A pentagon in the magnetic field B = 1

The vertices are (0, 0), (4, 1), (8, 4), (6, 5) and (1, 5). Bound the lowest eigenvalue λ₁ of the continuum (−i∇ − A)², with curl A = B and hard walls.

Bounds, including that on |A|, are rounded outwards (lower ones down, upper ones up). Percentages come from the printed bounds.

The flux is 1×24.5/2π = 3.90 quanta. Take A = B(0.1x − 0.7y + 1.7, 0.3x − 0.1y − 0.3).

corner | A/B | squared
(0, 0) | (1.7, −0.3) | 2.98
(4, 1) | (1.4, 0.8) | 2.6
(8, 4) | (−0.3, 1.7) | 2.98
(6, 5) | (−1.2, 1) | 2.44
(1, 5) | (−1.7, −0.5) | 3.14

So |A| ≤ 1.78B, and by the triangle inequality no √λₙ moves faster than 1.78 per unit of B. If the bound so carried for level n exceeds Ritz value n − 1, Lehmann–Goerisch restores tight lower bounds below n. Each step thus spends at least one level. At B = 0, where Lehmann–Goerisch starts the chain from Liu's bound on a higher level, 0.93346 ≤ λ₁ ≤ 0.93348. Each row carries one bound to the next field, checks it against the Ritz value below it, and encloses λ₁ there.

at the old B | new B | carried bound | Ritz | λ₁
λ₂₈ ≥ 17.60 | 0.01 | (√17.60 − 0.0178)² ≥ 17.45 | λ₂₇ ≤ 16.99 | 0.9334 to 0.9336
λ₂₅ ≥ 15.84 | 0.02 | (√15.84 − 0.0178)² ≥ 15.69 | λ₂₄ ≤ 15.48 | 0.9335 to 0.9337
λ₂₄ ≥ 15.05 | 0.03 | (√15.05 − 0.0178)² ≥ 14.91 | λ₂₃ ≤ 14.66 | 0.9337 to 0.9338
λ₂₂ ≥ 13.95 | 0.04 | (√13.95 − 0.0178)² ≥ 13.81 | λ₂₁ ≤ 13.57 | 0.9340 to 0.9341
λ₁₉ ≥ 12.68 | 0.09 | (√12.68 − 0.089)² ≥ 12.05 | λ₁₈ ≤ 11.68 | 0.9361 to 0.9363
λ₁₈ ≥ 11.58 | 0.1 | (√11.58 − 0.0178)² ≥ 11.45 | λ₁₇ ≤ 11.22 | 0.9368 to 0.9369
λ₁₇ ≥ 11.11 | 0.12 | (√11.11 − 0.0356)² ≥ 10.87 | λ₁₆ ≤ 10.75 | 0.9383 to 0.9384
λ₁₆ ≥ 10.63 | 0.15 | (√10.63 − 0.0534)² ≥ 10.28 | λ₁₅ ≤ 10.07 | 0.9410 to 0.9411
λ₁₅ ≥ 9.999 | 0.2 | (√9.999 − 0.089)² ≥ 9.444 | λ₁₄ ≤ 9.281 | 0.9469 to 0.9470
λ₁₄ ≥ 9.247 | 0.23 | (√9.247 − 0.0534)² ≥ 8.925 | λ₁₃ ≤ 8.840 | 0.9512 to 0.9513
λ₁₂ ≥ 8.531 | 0.31 | (√8.531 − 0.1424)² ≥ 7.719 | λ₁₁ ≤ 7.653 | 0.9657 to 0.9658
λ₁₁ ≥ 7.602 | 0.37 | (√7.602 − 0.1068)² ≥ 7.024 | λ₁₀ ≤ 6.974 | 0.9793 to 0.9794
λ₁₀ ≥ 6.939 | 0.41 | (√6.939 − 0.0712)² ≥ 6.568 | λ₉ ≤ 6.464 | 0.9896 to 0.9898
λ₉ ≥ 6.447 | 0.48 | (√6.447 − 0.1246)² ≥ 5.829 | λ₈ ≤ 5.731 | 1.010 to 1.011
λ₈ ≥ 5.721 | 0.53 | (√5.721 − 0.089)² ≥ 5.303 | λ₇ ≤ 5.264 | 1.026 to 1.027
λ₇ ≥ 5.251 | 0.6 | (√5.251 − 0.1246)² ≥ 4.695 | λ₆ ≤ 4.619 | 1.052 to 1.053
λ₆ ≥ 4.611 | 0.71 | (√4.611 − 0.1958)² ≥ 3.808 | λ₅ ≤ 3.735 | 1.099 to 1.100
λ₅ ≥ 3.729 | 0.76 | (√3.729 − 0.089)² ≥ 3.393 | λ₄ ≤ 3.354 | 1.122 to 1.123
λ₄ ≥ 3.347 | 0.9 | (√3.347 − 0.2492)² ≥ 2.497 | λ₃ ≤ 2.479 | 1.195 to 1.196
λ₃ ≥ 2.471 | 1 | (√2.471 − 0.178)² ≥ 1.943 | λ₂ ≤ 1.754 | 1.25343 to 1.25347

After 20 steps with 531 quintic functions (4.1 s), 1.25343 ≤ λ₁ ≤ 1.25347, a width of 0.012% of the magnetic shift, which is about 1.25347 − 0.93346 = 0.32001. Also 1.752 ≤ λ₂ ≤ 1.754. The Landau bound λ₁ ≥ B reaches 80% of λ₁, and the diamagnetic bound, which is the field-free 0.93346, reaches 74%. Uncertified, the field-free state has the position covariance C ≈ [1.02, 0.191; 0.191, 0.592], so its shift B² det C/tr C ≈ 0.352 in the best linear gauge is 1.10 times the true one.